The best order of 8 unequal ions in a linear harmonic trap

8 classical particles move on the x axis: 3 of kind A (charge q = 1, trap energy 0.5x²), 1 of kind B (charge q = 3, trap energy 1.5x²), 2 of kind C (charge q = 4, trap energy 2x²) and 2 of kind D (charge q = 9, trap energy 4.5x²). A pair at distance r adds qq′/r. Find the order in the ground state, and enclose its energy E₀.

Bounds, including the cost of other orders, are rounded outwards (lower ones down, upper ones up), and the closest rival's energy down and its slack up. Percentages come from the printed bounds.

Clusters first. Write each trap energy as kx²/2. The k total 32, so Lagrange's identity bounds the trap energy below by Σ_pairs kk′r²/64, and each pair can be minimized alone.
pair | number | energy | best r | minimum
AA | 3 | (1/64)r² + 1/r | 3.175 | 0.4725
AB | 3 | (3/64)r² + 3/r | 3.175 | 1.4174
AC | 6 | (1/16)r² + 4/r | 3.175 | 1.8899
AD | 6 | (9/64)r² + 9/r | 3.175 | 4.2522
BC | 2 | (3/16)r² + 12/r | 3.175 | 5.6696
BD | 2 | (27/64)r² + 27/r | 3.175 | 12.7567
CC | 1 | (1/4)r² + 16/r | 3.175 | 7.5595
CD | 4 | (9/16)r² + 36/r | 3.175 | 17.0089
DD | 1 | (81/64)r² + 81/r | 3.175 | 38.2701
So E₀ ≥ 193.24. The sum of a triple's three such pair energies has the minimum (certified as below) AAA 1.581 (×1), ABA 3.545 (×3), ACA 4.505 (×6), ADA 9.260 (×6), ACB 9.623 (×6), ADB 19.204 (×6), ACC 12.148 (×3), ADC 24.148 (×12), ADD 48.689 (×3), BCC 20.989 (×1), BDC 38.186 (×4), BDD 69.088 (×1), CDC 45.111 (×2), CDD 79.116 (×2). Each pair lies in 6 triples, and dividing the total by 6 gives E₀ ≥ 205.22. The 70 clusters of 4, divided by 15, give 216.42. The 56 clusters of 5, divided by 20, give 225.91.

In a fixed order each pair energy is convex in x′ − x, so it lies above its tangent at trial positions, a constant force qq′/r². The particles then decouple. With G the net force on one from the others, minimizing kx²/2 − Gx gives E ≥ E_trial − Σ (kx − G)²/(2k) for that whole order. Take AACDDCBA at −4.58, −3.87, −2.87, −1.21, 0.73, 2.3, 3.51, 4.55. For each later particle, a row gives the distance, the pair energy and the force on that particle.
A₁ | 0.71, 1.408451, 1.9837 | 1.71, 2.339181, 1.3679 | 3.37, 2.670623, 0.7925 | 5.31, 1.694915, 0.3192 | 6.88, 0.581395, 0.0845 | 8.09, 0.370828, 0.0458 | 9.13, 0.109529, 0.012
A₂ | 1, 4, 4 | 2.66, 3.383459, 1.272 | 4.6, 1.956522, 0.4253 | 6.17, 0.648298, 0.1051 | 7.38, 0.406504, 0.0551 | 8.42, 0.118765, 0.0141
C₃ | 1.66, 21.686747, 13.0643 | 3.6, 10, 2.7778 | 5.17, 3.094778, 0.5986 | 6.38, 1.880878, 0.2948 | 7.42, 0.539084, 0.0727
D₄ | 1.94, 41.752577, 21.5219 | 3.51, 10.25641, 2.9221 | 4.72, 5.720339, 1.2119 | 5.76, 1.5625, 0.2713
D₅ | 1.57, 22.929936, 14.6051 | 2.78, 9.71223, 3.4936 | 3.82, 2.356021, 0.6168
C₆ | 1.21, 9.917355, 8.1962 | 2.25, 1.777778, 0.7901
B₇ | 1.04, 2.884615, 2.7737
particle | G | kx | slack
A₁ | −4.6056 | −4.58 | 0.0003277
A₂ | −3.8879 | −3.87 | 0.0001602
C₃ | −11.4403 | −11.48 | 0.0001970
D₄ | −10.7984 | −10.89 | 0.0004661
D₅ | 6.3287 | 6.57 | 0.003235
C₆ | 9.3291 | 9.2 | 0.002083
B₇ | 10.5237 | 10.53 | 6.615×10⁻⁶
A₈ | 4.5507 | 4.55 | 2.450×10⁻⁷
The rows' pair energies sum to 9.174922 + 10.513548 + 37.201487 + 59.291826 + 34.998187 + 11.695133 + 2.884615, and the trap adds 82.848350. The minimum for AACDDCBA is therefore in [248.6015, 248.6081].

trial for AACDDCBA | lower | upper | gap/E₀
equal spacing 1.3 from −4.75, matched to the equilibrium | 137 | 265 | 51%
equilibrium rounded to 0.1 | 248.15 | 248.67 | 0.21%
equilibrium rounded to 0.01 | 248.6015 | 248.6081 | 0.0027%
equilibrium rounded to 0.001 | 248.607324 | 248.607419 | 3.8×10⁻⁵%
Measured from the final upper bound, the cluster bounds leave 22%, 17%, 13% and 9.1%.

The closest rival, AABDDCCA, taken at −4.61, −3.9, −3.01, −1.44, 0.5, 2.05, 3.33, 4.5, has the unbalanced forces 0.048, −0.059, 0.024, −0.018, −0.019, −0.02, 0.039, −0.015, so it can't go below its energy less its slack, 248.934 − 0.004 = 248.93. Certifying all 840 orders (up to reflection) at their equilibria, in interval arithmetic, took 2.1 s. The table has the lowest 14 and the highest two.
rank | order | spacings | E, at least
1 | AACDDCBA | 0.71, 1.00, 1.66, 1.94, 1.58, 1.21, 1.04 | 248.607410
2 | AABDDCCA | 0.70, 0.89, 1.57, 1.94, 1.55, 1.28, 1.17 | 248.934
3 | AACDDBCA | 0.71, 1.00, 1.66, 1.93, 1.45, 1.17, 1.16 | 248.956
4 | ABCDDACA | 1.04, 1.21, 1.57, 1.93, 1.19, 0.90, 1.17 | 249.059
5 | AABCDDCA | 0.69, 0.87, 1.14, 1.54, 1.94, 1.74, 1.20 | 249.119
6 | AAACDDCB | 0.68, 0.58, 0.90, 1.60, 1.93, 1.62, 1.31 | 249.187
7 | ABADDCCA | 1.04, 0.83, 1.22, 1.94, 1.55, 1.28, 1.17 | 249.193
8 | AACCDDBA | 0.70, 0.98, 1.22, 1.52, 1.95, 1.66, 1.07 | 249.227
9 | AACDDCAB | 0.71, 1.00, 1.66, 1.93, 1.57, 0.88, 0.85 | 249.304
10 | AACBDDCA | 0.70, 0.98, 1.11, 1.42, 1.94, 1.74, 1.20 | 249.342
11 | AACADDCB | 0.70, 0.98, 0.86, 1.15, 1.93, 1.62, 1.31 | 249.378
12 | ACADDBCA | 1.17, 0.90, 1.19, 1.93, 1.45, 1.17, 1.16 | 249.408
13 | ABCDADCA | 1.04, 1.21, 1.56, 1.12, 1.13, 1.72, 1.19 | 249.504
14 | AACDDACB | 0.71, 1.00, 1.66, 1.93, 1.13, 0.84, 1.28 | 249.526
839 | DCAABACD | 1.51, 0.67, 0.39, 0.57, 0.59, 0.69, 1.51 | 264.50
840 | DCAAABCD | 1.50, 0.66, 0.38, 0.37, 0.57, 0.93, 1.52 | 264.82
The first equilibrium's energy is at most 248.607411. So 248.607410 ≤ E₀ ≤ 248.607411, and the ground state is AACDDCBA. Any inequivalent order costs at least 0.32 more, about 0.13% of E₀.